A separable force with a repulsive part

(a) An s wave u(r), with u(0) = 0, has the energy ∫u′² − g(∫Au)² + h(∫Bu)², where A = e^(−r), B = e^(−3r), g = 36 and h = 24. Enclose its lowest energy E₀.
(b) As in (a), with h = 100.
(c) As in (a), with h = 200.

Bounds are rounded outwards (lower ones down, upper ones up), and the test's values are rounded towards 1. Gaps and percentages come from the rounded numbers as printed.

(a) Dropping both positive terms, E₀ ≥ −g∫A² = −36(1/2) = −18. To keep the kinetic energy, let [·, ·] be the form of the inverse of κ² − d²/dr², so that [e^(−ar), e^(−br)] = 1/((a + b)(a + κ)(b + κ)). By Cauchy–Schwarz, E₀ ≥ −κ² exactly when g([A, A] − [A, B]²/(1/h + [B, B])) ≤ 1.

Without the repulsion, κ = 7/2 passes, as g[A, A] = 36(2/81) = 8/9 ≤ 1. So E₀ ≥ −49/4.

At κ = 13/4, [A, A] = 8/289, [A, B] = 4/425 and [B, B] = 8/1875. The test gives 36(8/289 − (4/425)²/(689/15000)) ≤ 0.928, so E₀ ≥ −169/16.

At κ = 3, [A, A] = 1/32, [A, B] = 1/96 and [B, B] = 1/216. The test gives 36(1/32 − (1/96)²/(5/108)) ≥ 1.04, so E₀ < −9.

So −10.57 ≤ E₀ ≤ −9.00, a gap of 17% of the binding energy. Numerically (uncertified) E₀ ≈ −9.515. On the same scale the lower bounds −18.00, −12.25 and −10.57 miss it by 89%, 29% and 11%, and the upper by 5.4%.

(b) Dropping both positive terms, E₀ ≥ −g∫A² = −36(1/2) = −18.

Without the repulsion, κ = 7/2 passes, as g[A, A] = 36(2/81) = 8/9 ≤ 1. So E₀ ≥ −49/4.

At κ = 8/3, [A, A] = 9/242, [A, B] = 9/748 and [B, B] = 3/578. The test gives 36(9/242 − (9/748)²/(439/28900)) ≤ 0.9958, so E₀ ≥ −64/9.

At κ = 5/2, [A, A] = 2/49, [A, B] = 1/77 and [B, B] = 2/363. The test gives 36(2/49 − (1/77)²/(563/36300)) ≥ 1.077, so E₀ < −25/4.

So −7.112 ≤ E₀ ≤ −6.250, a gap of 12% of the binding energy. Numerically (uncertified) E₀ ≈ −7.0624. On the same scale the lower bounds −18.000, −12.250 and −7.112 miss it by 155%, 73% and 0.70%, and the upper by 12%.

(c) Dropping both positive terms, E₀ ≥ −g∫A² = −36(1/2) = −18.

Without the repulsion, κ = 7/2 passes, as g[A, A] = 36(2/81) = 8/9 ≤ 1. So E₀ ≥ −49/4.

At κ = 7/3, [A, A] = 9/200, [A, B] = 9/640 and [B, B] = 3/512. The test gives 36(9/200 − (9/640)²/(139/12800)) ≤ 0.965, so E₀ ≥ −49/9.

At κ = 9/4, [A, A] = 8/169, [A, B] = 4/273 and [B, B] = 8/1323. The test gives 36(8/169 − (4/273)²/(2923/264600)) ≥ 1.0045, so E₀ < −81/16.

So −5.45 ≤ E₀ ≤ −5.06, a gap of 7.6% of the binding energy. Numerically (uncertified) E₀ ≈ −5.104. On the same scale the lower bounds −18.00, −12.25 and −5.45 miss it by 253%, 140% and 6.8%, and the upper by 0.86%.